Weighted cluster bounds for the Hubbard model on the dice lattice at n = 7/9

Spin-½ electrons move on an infinite two-dimensional lattice with sites A, B and C in each cell. Each cell's bonds, with the far end's cell offset in brackets, are A–B, B–A(1,0), C–A(1,0), B–A(0,1), C–A(0,1), C–A(1,1). Coordination numbers are 6 for A, and 3 for B and C.

  H = −Σ_bonds t T_ij + Σ_sites U d_i,

with T_ij = Σ_σ (c†_iσ c_jσ + h.c.), n_i = n_i↑ + n_i↓ and d_i = n_i↑ n_i↓. Here t = 1 and U = 4. There are n = 7/9 electrons per site, or 7/3 per cell, and e is the ground-state energy per site. How well do clusters of 2 to 8 sites, and stars, bound e from below?

Bounds are rounded outwards (lower ones down, upper ones up), and levels are rounded down unless marked “about”. Unless stated otherwise, gaps and percentages come from the printed numbers.

Single bonds. Sharing each site's terms equally among its bonds writes H − μ Σ n_i, with μ = −2.5, as a sum of two-site operators h.
  6 per cell (1 = A, 2 = B): h = −T_12 + (2/3) d_1 + (4/3) d_2 + (5/12) n_1 + (5/6) n_2. Its covalent and two ionic singlets form [[1.25, −√2, −√2], [−√2, 1.5, 0], [−√2, 0, 3]]. With N = 0 to 4 electrons the lowest levels are 0, 0.625 − (1/24)√601 ≥ −0.3965, −0.3948, 2.875 − (1/24)√745 ≥ 1.7377 and 4.5.
A cell has ⟨Σ n_i⟩ = 7/3, so e ≥ [6 × (−0.3965) − 2.5 × 7/3]/3 ≥ −2.7375.

Stars. Give each site its own terms, with μ = 0.8, and half of each of its bonds. Its neighbours then enter through a single orbital 2, with hopping ½√(Σt²).
  A: Σt² = 6 × 1², so h = −√1.5 T_12 + 4 d_1 − 0.8 n_1, with lowest levels 0, −0.4 − 0.1√166 ≥ −1.6885, −2.5706, 0.8 − 0.1√406 ≥ −1.2150 and 2.4 for N = 0 to 4.
  B and C: Σt² = 3 × 1², so h = −√0.75 T_12 + 4 d_1 − 0.8 n_1, with lowest levels 0, −0.4 − 0.1√91 ≥ −1.3540, −1.9258, 0.8 − 0.1√331 ≥ −1.0194 and 2.4 for N = 0 to 4.
So e ≥ [−2.5706 + 2 × (−1.9258) + 0.8 × 7/3]/3 ≥ −1.5186.

Upper bounds come from trial states. Uncorrelated sites, filled at random so as to minimize just the on-site terms, have energy 0. A Hartree–Fock state in a tripled cell (local spins up to 0.36, a net spin of 0.06 per site, densities that differ by up to 0.32 on equivalent sites) gives e ≤ −0.9540. Separate strips holding 5/6 of the bonds, in matrix-product states of bond dimension 120, give e ≤ −0.9414. A gap is the distance from a lower bound to −0.9540, relative to the energy 0.9540 gained over the uncorrelated sites.

Anderson's clusters. Averaging a ground state over the lattice's symmetries keeps its energy and gives equivalent terms equal means. The equivalent sites are B ~ C. So if a cluster operator h has the same total coefficient, for each type of term, as one cell of H − μ Σ n_i, then 3e − (7/3)μ = ⟨h⟩, which is at least the lowest level λ of h over all sectors of particle number and Sᶻ. Each bound has its own best μ, and a cluster's means refer to a mixture of the lowest states of h with the right density. The table gives the lower bound on e when each total is shared equally, and when the shares are optimized. Sites are named by position, so B10 is site B of cell (1,0).
row | sites | shape | bonds | largest sector | equal weights | optimized | gap | seconds
(a) | B00 C00 A01 | path | 2 | 9 | −2.3161 | −2.3161 | 143% | <0.1
(b) | A00 B00 A01 | path | 2 | 9 | −2.2856 | −2.2856 | 140% | <0.1
(c) | B00 C00 A01 A10 | 4-ring | 4 | 36 | −1.5976 | −1.5976 | 67% | <0.1
(d) | A00 B00 A01 A10 | star | 3 | 36 | −1.8069 | −1.8069 | 89% | <0.1
(e) | B00 C00 A01 B01 A10 | 4-ring, one dangling site | 5 | 100 | −1.7164 | −1.5778 | 65% | 0.3
(f) | A00 B00 C00 A01 A10 | 4-ring, one dangling site | 5 | 100 | −1.6787 | −1.5736 | 65% | 0.3
(g) | B00 C00 A01 B01 A10 A11 | two 4-rings | 7 | 400 | −1.5731 | −1.5057 | 58% | 0.5
(h) | A00 B00 C00 A01 A10 A11 | 4-ring, two dangling sites | 6 | 400 | −1.6568 | −1.5497 | 62% | 0.4
(i) | B00 C00 A01 B01 A10 B10 A11 | three 4-rings | 9 | 1225 | −1.4850 | −1.4517 | 52% | 1
(j) | A00 B00 C00 A01 B01 A10 A11 | two 4-rings, one dangling site | 8 | 1225 | −1.5840 | −1.4954 | 57% | 2
(k) | B00 C00 A01 B01 C01 A10 B10 A11 | three 4-rings, one dangling site | 10 | 4900 | −1.5101 | −1.4322 | 50% | 11
(l) | A00 B00 C00 A01 B01 A02 A10 A11 | two 4-rings, two dangling sites | 9 | 4900 | −1.6030 | −1.4887 | 56% | 11
With equal weights (e), (f), (h), (j), (k) and (l) each lose to some smaller cluster. Optimized, (i) with 7 sites beats every equal-weight row.

Number the sites as listed, from 1. Row (e) has bonds 13 15 23 25 34. Its optimized weights, at μ = 0.75, round to
  h = −3.03(T_13 + T_23)/2 − 2.54(T_15 + T_25)/2 − 0.43 T_34 + 2.69 d_3 + 1.31 d_5 + 7.33(d_1 + d_2)/2 + 0.67 d_4 − 0.57 n_3 − 0.18 n_5 − 1.47(n_1 + n_2)/2 − 0.03 n_4.
With 0, 1, 2, … electrons the lowest levels are about 0.00, −3.40, −6.23, −6.487, −6.484, −6.41, −5.67, −4.36, −2.33, 2.28, 7.50. The proved minimum gives e ≥ [−6.4870 + 0.75 × 7/3]/3 = −1.5790. A separate certificate, not shown, has less rounded coefficients, and its own minimum over all particle numbers gives −1.5778.

Row (f) has bonds 12 24 25 34 35. Its optimized weights, at μ = 0.72, round to
  h = −0.59 T_12 − 3.05(T_24 + T_25)/2 − 2.36(T_34 + T_35)/2 + 0.59 d_1 + 3.41(d_4 + d_5)/2 + 5.26 d_2 + 2.74 d_3 − 0.72(n_4 + n_5)/2 − 0.99 n_2 − 0.45 n_3.
The levels are about 0.00, −3.36, −6.09, −6.401, −6.404, −6.33, −5.52, −4.42, −2.39, 2.01, 7.68. The proved minimum gives e ≥ [−6.4036 + 0.72 × 7/3]/3 ≥ −1.5746. A separate certificate with less rounded coefficients gives −1.5736.

Row (g) has bonds 13 15 23 25 26 34 46. Its optimized weights, at μ = 0.42, round to
  h = −1.71(T_13 + T_34)/2 − 0.98(T_15 + T_46)/2 − 1.37 T_23 − 1.94(T_25 + T_26)/2 + 2.25 d_3 + 1.75(d_5 + d_6)/2 + 3.27(d_1 + d_4)/2 + 4.73 d_2 − 0.5 n_3 + 0.08(n_5 + n_6)/2 − 0.12(n_1 + n_4)/2 − 0.72 n_2.
The levels are about 0.00, −2.74, −4.83, −5.25, −5.500, −5.496, −5.38, −4.24, −2.97, −1.25, 0.58, 4.34, 9.48. The proved minimum gives e ≥ [−5.4999 + 0.42 × 7/3]/3 ≥ −1.5067. A separate certificate with less rounded coefficients gives −1.5057.

Row (i) has bonds 13 15 23 25 27 34 47 56 67. In its certificate, at μ = 0.21, h is the sum over rows of the coefficient times the average of the operators.
operators | equal share | mean at equal shares (uncertified) | optimized coefficient, rounded
T_ij, total −6:
  T_13, T_15, T_34, T_47, T_56, T_67 | 2/3 | 0.99 | −3.28
  T_23, T_25, T_27 | 1/3 | 0.80 | −2.72
d_i on B and C, total 8:
  d_1, d_4, d_6 | 3/4 | 0.07 | 4.03
  d_2 | 1/4 | 0.04 | 3.97
n_i on B and C, total −0.42:
  n_1, n_4, n_6 | 3/4 | 0.77 | 0.29
  n_2 | 1/4 | 0.53 | −0.71
The terms that leave no choice add 4(d_3 + d_5 + d_7)/3 − 0.21(n_3 + n_5 + n_7)/3.
The levels are about 0.00, −2.22, −3.94, −4.36, −4.76, −4.844, −4.846, −4.38, −3.26, −1.87, −0.35, 1.47, 3.29, 6.51, 10.74. The proved minimum gives e ≥ [−4.8456 + 0.21 × 7/3]/3 ≥ −1.4519. A separate certificate with less rounded coefficients gives −1.4517. Equal weights let ⟨n_1⟩ exceed ⟨n_2⟩ by 0.24, and the optimum brings both to about 0.72.

Reweighting (i) gains 0.0333, or 6.3% of its gap at equal weights. By the unrounded bounds of separate runs, reweighting only n_i gives 59% of that gain, only T_ij gives 54% and only d_i gives 11%. Reweighting all but n_i gives 63%, all but T_ij gives 67% and all but d_i gives 68%.

The gap 0.4977 of (i) splits among the terms of H by the difference of their uncertified means:
term | coefficient per site | mean in the bound | in the best trial state | part of the gap
T_ij | −2 | 0.90239 | 0.66937 | 0.4660
d_i on A | 4/3 | 0.14375 | 0.15063 | 0.0092
d_i on B and C | 8/3 | 0.06055 | 0.06896 | 0.0224
These approximate parts add up to 0.4976.

Result: −1.4322 ≤ e ≤ −0.9540, a gap of 50%. The lower bound comes from row (k), by a separate certificate that is not shown.